First stop band for sound in a laminate of three layers

Longitudinal waves cross an infinite laminate of period 1, obeying −(p u′)′ = λ w u with λ = (2πν)². Its layers have thicknesses d = 0.1, 0.8 and 0.1, moduli p = 50, 1 and 1, and densities w = 3, 5 and 12. Bound the frequencies ν₁ and ν₂ at the edges of the first gap.

Bounds are rounded outwards (lower ones down, upper ones up). Percentages come from the printed numbers, and those after “at least” are rounded down.

The edges are the two lowest antiperiodic eigenvalues λⱼ = 1/xⱼ, and by Hadamard's theorem the period's transfer matrix has (2 + tr T)/4 = Π(1 − λxⱼ). A layer with r = d/p, m = wd and φ² = λrm multiplies (u, pu′) by [[cos φ, r sin φ/φ], [−λm sin φ/φ, cos φ]]. The running product T is a power series with exact rational coefficients, shown here cut short and rounded:

through layer | r | m | T₁₁ | T₁₂ | T₂₁ | T₂₂
1 | 0.002 | 0.3 | 1 − 0.0003λ + 1.5000×10⁻⁸λ² | 0.002 − 0.0000002λ | −0.3λ + 0.00003λ² | 1 − 0.0003λ + 1.5000×10⁻⁸λ²
2 | 0.8 | 4 | 1 − 1.8403λ + 0.55517λ² | 0.802 − 0.43011λ | −4.3λ + 2.6146λ² | 1 − 1.6083λ + 0.43141λ²
3 | 0.1 | 1.2 | 1 − 2.3303λ + 0.93625λ² | 0.902 − 0.64106λ | −5.5λ + 5.1049λ² | 1 − 2.6307λ + 1.0639λ²

The full, unrounded product has
(2 + tr T)/4 ≈ 1 − 1.24025 λ + 0.50003335 λ² − 0.079885533 λ³ + 0.0068098264 λ⁴ − 0.00036043708 λ⁵ + …

The xⱼ are the Green's operator's eigenvalues, all positive, and Newton's identities give its traces sₙ = Σ xⱼⁿ:
s₁ = Σr Σm/4 = 0.902×5.5/4 = 1.24025
s₂ ≈ 1.24025 s₁ − 0.50003335 × 2 ≈ 0.53815336
s₃ ≈ 1.24025 s₂ − 0.50003335 s₁ + 0.079885533 × 3 ≈ 0.28693494
s₄ ≈ 1.24025 s₃ − 0.50003335 s₂ + 0.079885533 s₁ − 0.0068098264 × 4 ≈ 0.15861516
s₅ ≈ 1.24025 s₄ − 0.50003335 s₃ + 0.079885533 s₂ − 0.0068098264 s₁ + 0.00036043708 × 5 ≈ 0.089592379

Since x₁ ≤ s₁, ν₁ ≥ 0.142 (Lyapunov, Krein). The ratio sₙ/sₙ₋₁ bounds x₁ from below, being a weighted mean of the xⱼ. Likewise the roots of (s₃ − xs₂)(s₅ − xs₄) = (s₄ − xs₃)² are Ritz values, and bound x₁ and x₂ from below. From these s₂ to s₅, x² − 0.8925186x + 0.1811372 ≈ 0, so x₁ ≥ 0.58046 and x₂ ≥ 0.312. Each leaves less of s₅ for the other: x₁⁵ + x₂⁵ ≤ s₅, with x₂ ≤ x₁, gives x₁ ≤ 0.61312 and x₂ ≤ 0.474. The exact traces confirm all four. Without rounding, in terms of ν = 1/(2π√x), and ending at other traces, against a true gap of about 0.041564 (uncertified, from the roots of 2 + tr T):

last trace | ν₁ | ν₂ | share of the gap proved
1 | ≥ 0.142 | ≥ 0.202 | none
2 | [0.185, 0.242] | ≥ 0.220 | none
3 | [0.195, 0.218] | ≥ 0.222 | 9.62%
4 | [0.200, 0.214] | [0.224, 0.556] | 24.1%
5 | [0.2032, 0.2089] | [0.231, 0.285] | 53.2%
6 | [0.20522, 0.20609] | [0.2423, 0.2517] | 87.1%
7 | [0.205547, 0.205633] | [0.2463, 0.2478] | 97.8%
8 | [0.2055796, 0.2055876] | [0.24704, 0.24723] | 99.7%
9 | [0.2055826, 0.2055834] | [0.247132, 0.247158] | 99.96%

Nine traces take 22 ms and forbid 0.2055834 < ν < 0.247132, a band 18% as wide as its central frequency. By their upper bounds, the two edges supply at least 48% and 33% of s₁, and 75% and 24% of s₃. The travel time is Σ√(rm) ≈ 0.024495 + 1.7889 + 0.34641, so Bragg's condition gives ν ≈ 0.232, inside the gap.